Electrons at fillings 2/11, 1/3 and 1/2 of the lowest Landau level, with softened Coulomb repulsion

Spin-polarized electrons on the infinite plane are confined to the lowest Landau level, with ν particles per flux quantum. Lengths are in magnetic lengths ℓ, and energies in e²/ℓ. The Coulomb law is softened over a length 0.8. The pair potential is v(r) = 1/√(r² + 0.64), with transform v̂(k) = 2π exp(−0.8k)/k. We bound ε, the least interaction energy per particle less the uniform mean field, in this projected model.

Bounds are rounded outwards: lower ones and their terms down, and upper ones (the trial states' energies) up. Gaps and percentages come from the printed numbers.

The guiding centres Rⱼ have a structure factor s = ⟨|Σⱼ exp(ik·Rⱼ)|²⟩/N ≥ 0, averaged over angles and without the mean density's peak. Write x = k² and [f] = ∫s f exp(−x/2) dx. A particle has on average aₘ = 2ν − 2(−1)ᵐ + [Lₘ] ≥ 0 partners of relative angular momentum m, with Laguerre's Lₘ(x). The statistics make aₘ = 0 for even m. With U = v̂/(4π), ε = ε₀ + [U]/2, where ε₀ = −½∫U exp(−x/2) dx = −0.36566, rounded down. Since s ≥ 0, any W ≤ U has [W] ≤ [U]. A certificate is a W whose moment the constraints bound from below. Interval arithmetic proves each inequality for all x > 0.

Those are the pair constraints. For three-fermion operators O, ⟨O†O + OO†⟩ ≥ 0 gives matrix conditions on the same unknowns. T2 is for a pair with odd m and a hole with angular momentum j about it, up to some m + j. Its diagonal is aₘ/4 + [ψ] ≥ 1, where ψ = 2(i!/(i + l)!) xˡ Lᵢ⁽ˡ⁾(x)² exp(−x/2), i = min(m, j) and l = |m − j|. T1 is for three particles, up to some total angular momentum, and starts with 3a₁ + a₃ ≥ 16 − 16/(3ν).

ν = 2/11.
W = 0.221L₀ + 0.08L₁ + 0.027L₂ + 0.009L₃ = 0.337 − 0.161x + 0.054x²/2 − 0.009x³/6 ≤ U

x | 0.5 | 1 | 1.7 | 4 | 7.5 | 10 | 15
U | 0.4016 | 0.2247 | 0.1351 | 0.0505 | 0.0204 | 0.0126 | 0.0058
W | 0.2631 | 0.2015 | 0.1340 | 0.0290 | 0.0154 | −0.0730 | −1.066

So [W] = 0.318 − 0.674ν + 0.08a₁ + 0.009a₃, and ε ≥ −0.36566 + 0.09772 = −0.26794.

ν = 1/3. Use T2 for m = 1 and j = 2, with ψ = x(2 − x)² exp(−x/2). The optimum with pair constraints alone violates it, with a₁/4 + [ψ] = 0.851.
W = 0.1804L₀ + 0.05575L₁ + 0.0112L₂ + 0.0013L₃ + 0.0098ψ = 0.24865 − 0.08205x + 0.0151x²/2 − 0.0013x³/6 + 0.0098ψ ≤ U

x | 0.5 | 1 | 2.4 | 4 | 6.2 | 10 | 13.4
U | 0.4016 | 0.2247 | 0.0935 | 0.0505 | 0.0274 | 0.0126 | 0.0073
W | 0.2181 | 0.1799 | 0.0934 | 0.0486 | 0.0268 | 0.0087 | 0.0045

So [W] = 0.2789 − 0.4973ν + 0.0533a₁ + 0.0013a₃ + 0.0098(a₁/4 + [ψ] − 1), and ε ≥ −0.36566 + 0.05656 = −0.30910.

ν = 1/2. Use T2 for m = 1 and j = 4, with ψ = (1/12)x³(4 − x)² exp(−x/2). The optimum with pair constraints alone violates it, with a₁/4 + [ψ] = 0.572.
W = 0.162L₀ + 0.0545L₁ + 0.01L₂ + 0.017L₃ + 0.014ψ = 0.2435 − 0.1255x + 0.061x²/2 − 0.017x³/6 + 0.014ψ ≤ U

x | 0.5 | 1 | 2 | 2.9 | 4 | 5.4 | 7 | 10
U | 0.4016 | 0.2247 | 0.1141 | 0.0752 | 0.0505 | 0.0335 | 0.0228 | 0.0126
W | 0.1894 | 0.1520 | 0.1056 | 0.0750 | 0.0482 | 0.0332 | −0.0036 | −0.5118

So [W] ≥ 0.06216 + 0.014(a₁/4 + [ψ] − 1) + 0.017(3a₁ + a₃ − 16/3), and ε ≥ −0.36566 + 0.03108 = −0.33458.

Upper bounds come from Hartree–Fock states. Uniform occupation gives νε₀, and each density wave adds its direct energy less its exchange.

State | ν = 2/11 | ν = 1/3 | ν = 1/2
uniform occupation | −0.0664 | −0.1218 | −0.1828
stripes | −0.2122 (period 5.4) | −0.2586 (period 4.5) | −0.2895 (period 4.2)
triangular Wigner crystal | −0.2453 | −0.2812 | −0.2980
triangular crystal of 2-particle bubbles | −0.1789 | −0.2558 | −0.2934

Optimized lower bounds follow, first from the pair constraints up to a given m, and last with one group of them left out.

Constraints | ν = 2/11 | ν = 1/3 | ν = 1/2 | Time
s ≥ 0 alone | −0.3657 | −0.3657 | −0.3657 | –
m ≤ 1 | −0.2908 | −0.3176 | −0.3405 | 0.03 s
m ≤ 3 | −0.2666 | −0.3105 | −0.3405 | 0.04 s
m ≤ 5 | −0.2594 | −0.3105 | −0.3405 | 0.04 s
m ≤ 7 | −0.2576 | −0.3105 | −0.3381 | 0.05 s
m ≤ 11 | −0.2574 | −0.3097 | −0.3380 | 0.1 s
m ≤ 15 | −0.2573 | −0.3094 | −0.3380 | 0.09 s
m ≤ 19 | −0.2572 | −0.3094 | −0.3380 | 0.1 s
pairs and T1 to 15 | −0.2572 | −0.3094 | −0.3273 | 0.2 s
pairs and T2 to 4 | −0.2572 | −0.3085 | −0.3371 | 0.1 s
pairs and T2 to 10 | −0.2571 | −0.3045 | −0.3246 | 0.3 s
pairs and T1 to 15 and T2 to 16 | −0.2567 | −0.3029 | −0.3236 | 1.0 s
m ≤ 19 without the statistics' zeros | −0.2573 | −0.3102 | −0.3401 | –
m ≤ 19 without aₘ ≥ 0 | −0.3205 | −0.3289 | −0.3381 | –

With gaps relative to the best trial state's gain over uniform occupation:
At ν = 2/11, −0.2567 ≤ ε ≤ −0.2453 (6.4%); T1 and T2 close 4.2% of the gap that pairs leave.
At ν = 1/3, −0.3029 ≤ ε ≤ −0.2812 (14%); T1 and T2 close 23% of the gap that pairs leave.
At ν = 1/2, −0.3236 ≤ ε ≤ −0.2980 (22%); T1 and T2 close 36% of the gap that pairs leave.

The first amplitudes at the relaxations' optima are uncertified, and 0 means under 0.0005.

m | 1 | 3 | 5 | 7
pseudopotential Vₘ | 0.402 | 0.269 | 0.214 | 0.183
ν = 2/11: aₘ with pair constraints | 0 | 0 | 0 | 0
with T1 and T2 | 0 | 0 | 0 | 0.58
in the best trial state | 0.01 | 0.09 | 0.46 | 1.09
ν = 1/3: aₘ with pair constraints | 0 | 0.38 | 4.95 | 0.91
with T1 and T2 | 0 | 1.52 | 2.24 | 1.12
in the best trial state | 0.28 | 1.40 | 2.08 | 1.52
ν = 1/2: aₘ with pair constraints | 0.17 | 4.62 | 1.62 | 0
with T1 and T2 | 0.71 | 3.20 | 2.03 | 1.28
in the best trial state | 1.18 | 2.57 | 1.99 | 1.50